Magnetization steps of spins 1 on a ring of 9 with one edge capped

All 10 sites have spin s = 1. H = Σ J Sᵢ·Sⱼ over 11 bonds:
J = 2 on 1–10, 2–10
J = 1 on 1–2, 1–9, 2–3, 3–4, 4–5, 5–6, 6–7, 7–8, 8–9
Bound the lowest energy E(S) of each total spin. With M the total Sᶻ, which M are provably the ground state's in H − hM?

Bounds on E(S) are rounded outwards (lower ones down, upper ones up), and the largest ε is rounded up. Gaps, steps and percentages come from the printed numbers.

The polarized state has E(10) = 9×1 + 2×2 = 13. A magnon Σ uᵢS⁻ᵢ lowers this by ε if εuᵢ = Σⱼ J sⱼ(uᵢ − uⱼ). Here Σⱼ J sⱼ is 4 on {1,2,10} and 2 on {3…9}, which leads to ε(ε⁴ − 11ε³ + 39ε² − 50ε + 17)(ε⁵ − 15ε⁴ + 79ε³ − 178ε² + 161ε − 40) = 0. The largest ε is just under 6.4722. With each spin split into 2s spins 1/2, magnons are bosons whose hard cores and SᶻSᶻ repulsion (J > 0) only raise the energy, so E(10 − k) ≥ 13 − 6.4722k, and ε is the saturation field.

For S = 8, split H − (13/3)M into solvable pieces, whose minima add up to a lower bound. S(A) sums the spins on the sites A, and a ⊗ b → c gives the sizes of two spins and of their sum. M′ is a piece's own M:
  (2/3) S₁·S₉ − (4/3)M′ is least at 1 ⊗ 1 → 1: (2/3)×(−1) − (4/3)×1 = −2; likewise S₂·S₃
  (2/3) S₁·S₁₀ − (2/3)M′ is least at 1 ⊗ 1 → 0: (2/3)×(−2) − (2/3)×0 = −4/3; likewise S₂·S₁₀
  (7/9) S₃·S₄ − (14/9)M′ is least at 1 ⊗ 1 → 1: (7/9)×(−1) − (14/9)×1 = −7/3; likewise S₈·S₉
  (1/3) S₄·S₅ − (2/3)M′ is least at 1 ⊗ 1 → 1: (1/3)×(−1) − (2/3)×1 = −1; likewise S₇·S₈
  (1/3) S₁·S(9,10) − (2/3)M′ is least at 1 ⊗ 2 → 1: (1/3)×(−3) − (2/3)×1 = −5/3; likewise S₂·S(3,10)
  (2/9) S₄·S(3,5) − (2/3)M′ is least at 1 ⊗ 2 → 2: (2/9)×(−1) − (2/3)×2 = −14/9; likewise S₈·S(7,9)
  (4/9) S₅·S(4,6) − (4/3)M′ is least at 1 ⊗ 2 → 2: (4/9)×(−1) − (4/3)×2 = −28/9; likewise S₇·S(6,8)
  (5/9) S₆·S(5,7) − (5/3)M′ is least at 1 ⊗ 2 → 2: (5/9)×(−1) − (5/3)×2 = −35/9
  (1/2) S(1,2,10)² − (5/3)M′ is least at spin 1: (1/2)×2 − (5/3)×1 = −2/3
Bonds in several pieces get their full J: 2/3 + 1/3 = 1 on 1–9; 1 + 2/3 + 1/3 = 2 on 1–10; 7/9 + 2/9 = 1 on 3–4; 4/9 + 1/3 + 2/9 = 1 on 4–5; 5/9 + 4/9 = 1 on 5–6 (and bonds equivalent by symmetry). The pieces' fields total 5/3 + 4/3 + 2×2/3 = 13/3 on 1, 2, 5, 7; 14/9 + 4/3 + 2×2/3 = 38/9 on 3, 4, 8, 9; 5/3 + 2×4/3 = 13/3 on 6; 5/3 + 4×2/3 = 13/3 on 10. The field missing on single spins costs at most 4×(1/9)×1 = 4/9. Subtract the squares' s(s+1) terms, 3. The sum is −2×2 − 2×4/3 − 2×7/3 − 2×1 − 2×5/3 − 2×14/9 − 2×28/9 − 35/9 − 2/3 − 4/9 − 3 = −34, so at M = S, E(S) ≥ −34 + (13/3)S.

A moment bound minimizes ⟨H⟩ requiring only ⟨O†O⟩ ≥ 0 for spin polynomials O of a given degree (at degree 3, scalars and vectors on connected sites), and that S² acts as S(S+1) in the moments used. From degree 2 it also uses two facts about a sector's lowest state: ⟨[H, Sᵢ·Sⱼ×Sₖ]⟩ = 0, and ⟨[O, [H, O]]⟩ ≥ 0 for O = Σ c Sᵢ·Sⱼ. At S = 8 the sizes are 25 (<0.1 s), 560 (0.6 s) and 1235 (2 s) moments. Certified bounds on E(S), with the pieces retuned for each S:
S | multiplets | magnons ≥ | pieces ≥ | degree 1 ≥ | degree 2 ≥ | degree 3 ≥ | trial ≤
9 | 9 | 6.527 | 6.000 | −1.779 | 6.489 | 6.527 | 6.528
8 | 45 | 0.055 | 0.666 | −5.859 | 1.729 | 1.975 | 2.005
7 | 155 | −6.417 | −3.334 | −9.470 | −2.271 | −1.963 | −1.858
6 | 405 | −12.889 | −7.334 | −12.618 | −5.760 | −5.477 | −5.316
5 | 837 | −19.361 | −11.334 | −15.308 | −8.759 | −8.488 | −8.295
4 | 1398 | −25.834 | −14.500 | −17.544 | −11.274 | −11.023 | −10.818
3 | 1890 | −32.306 | −16.500 | −19.329 | −13.305 | −13.086 | −12.889
2 | 2025 | −38.778 | −18.000 | −20.666 | −14.841 | −14.664 | −14.482
1 | 1585 | −45.250 | −18.000 | −21.556 | −15.851 | −15.719 | −15.564
0 | 603 | −51.722 | −18.000 | −22.001 | −16.321 | −16.208 | −16.170

Relative to the spectrum's width, about 13 + 16.17 = 29.17, the worst gaps to the trial energies are 122% for magnons (at S = 0), 13% for pieces (at S = 4), 28% for degree 1 (at S = 9), 1.6% for degree 2 (at S = 5) and 0.70% for degree 3 (at S = 4).

M = S is lowest wherever its trial energy − hS is below the lower bound − hS′ of every other spin S′. That proves these steps below saturation:
  M = 0 between h = 0 and −15.719 + 16.17 = 0.451
  M = 1 between h = −15.564 + 16.208 = 0.644 and −14.664 + 15.564 = 0.9
  M = 2 between h = −14.482 + 15.719 = 1.237 and −13.086 + 14.482 = 1.396
  M = 3 between h = −12.889 + 14.664 = 1.775 and −11.023 + 12.889 = 1.866
  M = 4 between h = −10.818 + 13.086 = 2.268 and −8.488 + 10.818 = 2.33
  M = 5 between h = −8.295 + 11.023 = 2.728 and −5.477 + 8.295 = 2.818
  M = 6 between h = −5.316 + 8.488 = 3.172 and −1.963 + 5.316 = 3.353
  M = 7 between h = −1.858 + 5.477 = 3.619 and 1.975 + 1.858 = 3.833
  M = 8 between h = 2.005 + 1.963 = 3.968 and 6.527 − 2.005 = 4.522
  M = 9 between h = 6.528 − 1.975 = 4.553 and 13 − 6.528 = 6.472
The widest of these, at 9/10 of the full M, spans 30% of the saturation field.